Interstitial ordering on the pyrochlore lattice, with a hard core, V₆ and V₇′

The infinite pyrochlore lattice has sites (0,0,0), (1,1,0), (1,0,1), (0,1,1), repeated with periods (2,2,0), (2,0,2) and (0,2,2), with metric R² = x² + y² + z². Each site has an occupation n = 0 or 1, and H = Σ V nᵢnⱼ, counting each pair once, with couplings labelled by symmetry class. No two particles may form a pair of class 1, 2, 3, 3′, 4 or 5. The particles model guest atoms in the octahedral sites of a spinel framework, ignoring any lower symmetry of the host.

class | R² | example | pairs per site
1 | 2 | (0,0,0) to (1,1,0) | 3
2 | 6 | (0,0,0) to (2,−1,1) | 6
3 | 8 | (0,0,0) to (−2,2,0), no site at its midpoint | 3
3′ | 8 | (0,0,0) to (2,2,0), a site at its midpoint | 3
4 | 10 | (0,0,0) to (−3,1,0) | 6
5 | 14 | (0,0,0) to (3,2,1) | 12
6 | 16 | (0,0,0) to (4,0,0) | 3
7′ | 18 | (0,0,0) to (3,3,0) | 3

Bound the least energy per site E₀ at each filling θ from 0 to close packing, for (V₆, V₇′) = (−4, 1).

With spatial averages θ = ⟨n⟩ and P = ⟨nᵢnⱼ⟩, the energy per site is E = 3V₆P₆ + 3V₇′P₇′. An inequality that holds in every state of a small cluster can be averaged over all the cluster's symmetry images. That makes it a linear constraint on these moments in any configuration, periodic or not. Below, a, b, c, … are the values on a cluster's sites, in order, and brackets give the classes of their pairs. Coexisting domains of two structures attain the chord between their points (θ, E). Kanamori's method proves a chord to be E₀ by writing E minus the chord as a sum of nonnegative terms.

For (−4, 1), E = −12P₆ + 3P₇′. A search of periodic cells suggests these structures, with moments (θ, P₆, P₇′):
I: the empty lattice; (0, 0, 0); E = 0
II: particles only at (0,1,1), with periods (4,0,0), (0,4,0), (0,0,4) (16-site cell); (1/16, 1/16, 0); E = −3/4
III: particles only where 4x + z ≡ 0 mod 15 (60-site cell); (1/15, 1/45, 1/90); E = −7/30

On the triangle a (1,−3,0), b (0,0,0), c (4,0,0) [ab excluded; bc in class 6; ac in 7′], the integer N = a+b−c has ⟨N⟩ = θ and ⟨N²⟩ = 3θ − 2P₆ − 2P₇′, so N(N−1) ≥ 0 gives L₁ = θ − P₆ − P₇′ ≥ 0.
Chord I–II is exact, as E + 12θ = 12L₁ + 15P₇′ ≥ 0.
On the 16-site cluster a (0,0,0), b (1,1,0), c (2,2,0), d (3,3,0), e (1,0,1), f (0,1,1), g (3,2,1), k (2,3,1), l (2,0,2), m (3,1,2), o (0,2,2), p (1,3,2), r (3,0,3), s (2,1,3), t (1,2,3), u (0,3,3) [114 pairs excluded; ad, ar, au, dr, du, ru in 7′], N = a+b+c+d+e+f+g+k+l+m+o+p+r+s+t+u has ⟨N⟩ = 16θ and ⟨N²⟩ = 16θ + 12P₇′, so (N−1)(N−2) ≥ 0 gives L₂ = 1 − 16θ + 6P₇′ ≥ 0.
On a (3,0,−1), b (2,1,−1), c (1,2,−1), d (3,−1,0), e (0,0,0), f (4,0,0), g (1,1,0), k (2,2,0), l (2,−1,1), m (1,0,1), o (0,1,1), p (4,1,1), r (3,2,1), s (1,−1,2), t (2,0,2), u (3,1,2), v (0,2,2), w (4,2,2), add these lines, whose means follow the arrows:
  −(a + b + c + d + e + f + g + k + l + m + p + r + s + t + u) → −15θ
  ef − vw → 0, in class 6
  cs → P₇′
  ep − ow → 0, in a further class 7, with R² = 18
Over 34 allowed states the least sum is −1, so L₃ = 1 − 15θ + P₇′ ≥ 0.
On a (3,0,−1), b (2,1,−1), c (1,2,−1), d (3,−1,0), e (0,0,0), f (4,0,0), g (1,1,0), k (2,2,0), l (3,3,0), m (2,−1,1), o (1,0,1), p (0,1,1), r (4,1,1), s (3,2,1), t (2,3,1), u (1,−1,2), v (2,0,2), w (3,1,2), β (0,2,2), γ (4,2,2), ζ (3,0,3), η (2,1,3), add:
  5e − (a + b + c + d + f + g + k + m + o + p + r + s + t + u + v + w + η) → −12θ
  bη + mt + pr − βγ − 5ef → −3P₆
  cu − 3(el + eζ) → −5P₇′
  aη + cη + dt + fp + tu − 5er → 0, in class 7
Over 54 allowed states the least sum is −1, so L₄ = 1 − 12θ − 3P₆ − 5P₇′ ≥ 0.
Chord II–III is not proved: E − (124θ − 653/74) = (269/74)L₂ + (44/37)L₃ + 4L₄ ≥ 0 falls 12/37 short.
Also 2/29 − θ = (5/87)L₃ + (1/87)L₄ + (1/29)P₆, so close packing lies between 1/15 and 2/29.

A linear program at fixed θ also bounds E₀, starting from the range that the one-site moment leaves each term alone (Fréchet's inequalities). The table gives its bound at the θ of II and III as larger clusters are admitted, and the worst gap there, relative to |E| = 3/4 of II.

θ | 1/16 | 1/15 | gap
each term alone (Fréchet) | −3/4 | −4/5 | 76%
plus L on ≤ 3 sites | −3/4 | −4/5 | 76%
plus L on ≤ 16 sites | −3/4 | −19/30 | 53%
plus L on ≤ 18 sites | −3/4 | −19/30 | 53%
plus L on ≤ 22 sites | −3/4 | −49/90 | 41%

The searches whose results were kept took 0.5 s, with candidate clusters and inequalities already listed.